How small can Mo³⁵⁺ be?

Mo³⁵⁺ (nitrogen-like molybdenum) has 7 electrons and a fixed nucleus, with H = Σᵢ(−½∇ᵢ² − 42/rᵢ) + W (continuum, nonrelativistic, atomic units), where W sums 1/rᵢⱼ over 21 pairs. What do bounds on energies prove about ⟨Σrᵢ⟩, ⟨Σrᵢ²⟩ and ⟨Σ1/rᵢ²⟩ in an exact ground state, of energy E?

Bounds are rounded outwards (lower ones down, upper ones up), as are the two percentages that pin ⟨Σ1/rᵢ²⟩. The gap and percentages come from the printed numbers.

The Hartree–Fock determinant 1s² 2s² 2p³ ⁴S° gives E ≤ −2688.6. So for an observable A and any number t, a lower bound L on H + tA gives, in the ground state, t⟨A⟩ ≥ L − E ≥ L + 2688.6. Smearing the 7 electrons to Gaussians of width s lowers their repulsion, and their difference from a screening charge (charges q shaped like exp(−r²/a²)) has a positive Coulomb energy. Dropping that square gives Onsager's inequality W ≥ Σᵢu(rᵢ) − D, with u(r) = maxₛ[Σq erf(r/√(a² + s²))/r − 1/(√(2π)s)] and D = ΣΣqq′/√(π(a² + a′²)). That leaves independent electrons, whose lowest levels we add up. At t = 0, (q, a) = (1.45, 0.035), (2.16, 0.083), (3.36, 0.16) gives D ≤ 192.78 (the unrounded sum of self-energies near 24.0, 22.4, 28.1 and cross terms near 39.2, 33.6, 45.4). At a few radii, with one term for each Gaussian and the smeared electron's self-energy last, adding the terms as rounded:

r | best s | u(r) | screened charge 42 − ru
0.02 | 0.027 | 34.6 + 27.4 + 23.2 − 14.8 = 70.4 | 40.6
0.05 | 0.037 | 24.2 + 24.3 + 22.4 − 10.8 = 60.1 | 39.0
0.1 | 0.058 | 14.0 + 18.1 + 20.0 − 6.9 = 45.2 | 37.5
0.2 | 0.11 | 7.1 + 10.4 + 14.4 − 3.6 = 28.3 | 36.3

Lower bounds on the filled levels of −½∇² − 42/r + u are 1s² −816.94, 2s² −182.57, 2p³ −178.19, so E ≥ −2533.59 − 192.78 ≥ −2726.4. That gap, 37.8 or 1.4% of the upper bound's size, gets divided by t, so t can't be small, while a large t distorts the atom.

The virial theorem puts the kinetic energy at T ≤ 2726.4. Hardy's inequality gives ⟨Σ1/rᵢ²⟩ ≤ 8T ≤ 21812. Filling oscillator shells, 2 × 1.5 + 5 × 2.5 = 15.5, gives ⟨Σrᵢ²⟩ ≥ 15.5²/2T ≥ 0.044. Filling hydrogenic ones gives ⟨Σ1/rᵢ⟩ ≤ 2√((2/2 + 5/8)T) ≤ 134, so ⟨Σrᵢ⟩ ≥ 7²/134 ≥ 0.365. Adding tA to the one-electron potential, and refitting the screening, gives, around the best t:

A | t | L | ⟨A⟩
Σ1/rᵢ² | −0.015 | −2858.3 | ≤ 11314
Σ1/rᵢ² | −0.03 | −3012.7 | ≤ 10804
Σ1/rᵢ² | −0.07 | −3611.2 | ≤ 13180
Σ1/rᵢ² | 0.015 | −2611.7 | ≥ 5126
Σ1/rᵢ² | 0.03 | −2515.8 | ≥ 5760
Σ1/rᵢ² | 0.07 | −2309.1 | ≥ 5421
Σrᵢ | 300 | −2514.2 | ≥ 0.581
Σrᵢ | 700 | −2263.8 | ≥ 0.606
Σrᵢ | 1500 | −1804.6 | ≥ 0.589
Σrᵢ² | 1500 | −2586.2 | ≥ 0.068
Σrᵢ² | 3000 | −2476.8 | ≥ 0.070
Σrᵢ² | 7000 | −2232.4 | ≥ 0.065

With the term 3000r², (q, a) = (1.3, 0.034), (2.28, 0.07), (3.38, 0.12) gives D ≤ 232.77 and, per electron, the lower bounds 1s² −802.41, 2p⁵ −127.83, so H + tA ≥ −2243.97 − 232.77 ≥ −2476.8. Hence ⟨Σrᵢ²⟩ ≥ (−2476.8 + 2688.6)/3000 ≥ 0.070. Compared with t = 0, this filling has 2 more in 2p, with 2 fewer in 2s.

With the term 700r, (q, a) = (1.29, 0.034), (2.68, 0.071), (3.02, 0.13) gives D ≤ 231.80 and, per electron, the lower bounds 1s² −782.67, 2p⁵ −93.33, so H + tA ≥ −2031.99 − 231.80 ≥ −2263.8. Hence ⟨Σrᵢ⟩ ≥ (−2263.8 + 2688.6)/700 ≥ 0.606.

The term −0.03/r² lowers the effective l of s states to √(¼ − 0.06) − ½ = −0.064. Then (q, a) = (1.48, 0.032), (2.3, 0.081), (3.21, 0.16) gives D ≤ 202.47 and, per electron, the lower bounds 1s² −937.59, 2s² −195.33, 2p³ −181.45, so H + tA ≥ −2810.19 − 202.47 ≥ −3012.7. Hence ⟨Σ1/rᵢ²⟩ ≤ (−3012.7 + 2688.6)/(−0.03) ≤ 10804.

For comparison, per electron in the determinant's (not canonical) orbitals:

subshell | ⟨1/r²⟩ | ⟨r⟩ | ⟨r²⟩
1s | 3468 | 0.0362 | 0.00175
2s | 389 | 0.152 | 0.0268
2p | 129 | 0.128 | 0.0199
sum over all 7 | 8101 | 0.760 | 0.117

So ⟨Σ1/rᵢ²⟩, of which 1s supplies 86%, is pinned between 71% and 134% of the determinant's value. The bound on ⟨Σrᵢ⟩ reaches 80% (from T alone, 48%), and that on ⟨Σrᵢ²⟩, of which 2p supplies 51%, reaches 60% (from T alone, 38%). Neither gets an upper bound, since for t < 0 the energy is unbounded below.